A moment hierarchy for spins 5/2 on a centred wheel with 7 spokes

All 8 sites have spin s = 5/2. H = Σ J Sᵢ·Sⱼ over 14 bonds:
J = 2 on 1–8, 2–8, 3–8, 4–8, 5–8, 6–8, 7–8
J = 1 on 1–2, 1–7, 2–3, 3–4, 4–5, 5–6, 6–7
It has 1,679,616 states and 14 site symmetries. Enclose its ground-state energy E₀.

Bounds are rounded outwards (lower ones down, upper ones up). Gaps and percentages come from the printed bounds.

Luttinger–Tisza. As a matrix, J + diag(μ) ⪰ 0 for μ = 1.81 on {1…7} and 7.37 on {8}. Then H + ½Σ μSᵢ² is a sum of squares, and E₀ ≥ −½Σ μ s(s+1) = −½(7×1.81×8.75 + 7.37×8.75) ≥ −87.675. With s² instead, unentangled states have ⟨H⟩ ≥ −62.625.

Or split H into solvable pieces and their symmetry images, and add up the minima. S(A) sums the spins on the sites A:
  0.5 S(1,2,8)² ≥ 0.5×(1/2)×(3/2) = 0.375; likewise S(1,7,8)², S(2,3,8)², S(3,4,8)², S(4,5,8)², S(5,6,8)² and S(6,7,8)²
Pairs in several pieces get their full J: 2×1 = 2 on 1–8 (and pairs equivalent by symmetry). Subtract the squares' s(s+1) terms, 10.5×8.75 = 91.875. So E₀ ≥ 7×0.375 − 91.875 = −89.25.

From above, couple spins of sizes a and b to c (a ⊗ b → c), step by step. In a coupled state Sᵢ acts as gᵢS(A) (projection theorem), with g = 1 at first. Joining A to B adds the energy K times the product S(A)·S(B), where K = Σ J gᵢgⱼ over the bonds between them:
  Align S(1,4,6) to 15/2: g = 1/3.
  Align S(3,5,7) to 15/2: g = 1/3.
  S(1,4,6) with S(3,5,7), 15/2 ⊗ 15/2 → 7: product (56 − 63.75 − 63.75)/2 = −35.75, K = 5×1×(1/3)×(1/3) = 5/9, energy −715/36; g scales by 1/2 and 1/2.
  S(1,3…7) with S₂, 7 ⊗ 5/2 → 19/2: product (99.75 − 56 − 8.75)/2 = 17.5, K = 2×1×(1/6) = 1/3, energy 35/6; g scales by (56 + 17.5)/99.75 = 14/19 and 5/19.
  S(1…7) with S₈, 19/2 ⊗ 5/2 → 7: product (56 − 99.75 − 8.75)/2 = −26.25, K = 6×2×(7/57) + 2×(5/19) = 2, energy −52.5.
So E₀ ≤ −715/36 + 35/6 − 52.5 = −2395/36, with S = 7.

Matrix-product states of spin 6 keeping 10, 30, 100 and 202 multiplets (2 s) certify E₀ ≤ −68.844, −70.767, −71.011 and −71.011. From below, minimize ⟨H⟩ over moments that obey ⟨O†O⟩ ≥ 0 for O in a growing span of operators, and two commutator conditions that any ground state meets. Quadratics are Sᵢ·Sⱼ, Sᵢ×Sⱼ and the symmetric traceless tensors SᵢᵃSⱼᵇ (also with i = j). Gaps are relative to the best trial energy, −71.011:
  the identity and the 8 spins, which is Luttinger–Tisza with the best μ (4 moments, <0.1 s): E₀ ≥ −87.405, gap 23%
  + quadratics on the 14 bonds (31 moments, <0.1 s): E₀ ≥ −75.962, gap 7.0%
  + quadratics on all 28 pairs (44 moments, <0.1 s): E₀ ≥ −72.840, gap 2.6%
  + ⟨[H, Sᵢ·Sⱼ×Sₖ]⟩ = 0 (44 moments, <0.1 s): E₀ ≥ −72.821, gap 2.5%
  + ⟨[O†, [H, O]]⟩ ≥ 0 (44 moments, 0.2 s): E₀ ≥ −72.586, gap 2.2%
  + Sᵢ(Sⱼ·Sₖ) and Sᵢ·Sⱼ×Sₖ on connected sites (227 moments, 0.3 s): E₀ ≥ −71.629, gap 0.87%
So −8.9537 ≤ E₀/8 ≤ −8.8763. Entanglement gains at least −62.625 + 71.011 = 8.386, and the enclosure's width, 0.618, is 7.4% of that.

The quadratics gain 14.565 in reaching −72.840. That bound falls to −75.747 (20% of the gain lost) without Sᵢ·Sⱼ, falls to −86.225 (92% of the gain lost) without Sᵢ×Sⱼ and falls to −72.848 (under 1% of the gain lost) without the tensors.

Uncertified mean ⟨Sᵢ·Sⱼ⟩ in the last relaxation (trial state in brackets):
  distance 1: −3.56 (−3.36) on 7 pairs like 1–2, −3.34 (−3.39) on 7 pairs like 1–8
  distance 2: 4.35 (4.29) on 7 pairs like 1–3, 0.40 (0.47) on 7 pairs like 1–4
The pieces' gap of 26% arises as the trial state's unrounded correlations give 0.5 S(1,2,8)² ≈ 3.0 against 0.375.

With ⟨H⟩ at most the trial energy, quadratics and commutators certify that in any ground state ⟨Sᵢ·Sⱼ⟩, averaged over the 7 pairs like 1–2, is in [−5.18, −1.81], out of [−8.75, 6.25]. Likewise 15.4 ≤ S(S+1) ≤ 74.9, so the total spin is between 4 and 8.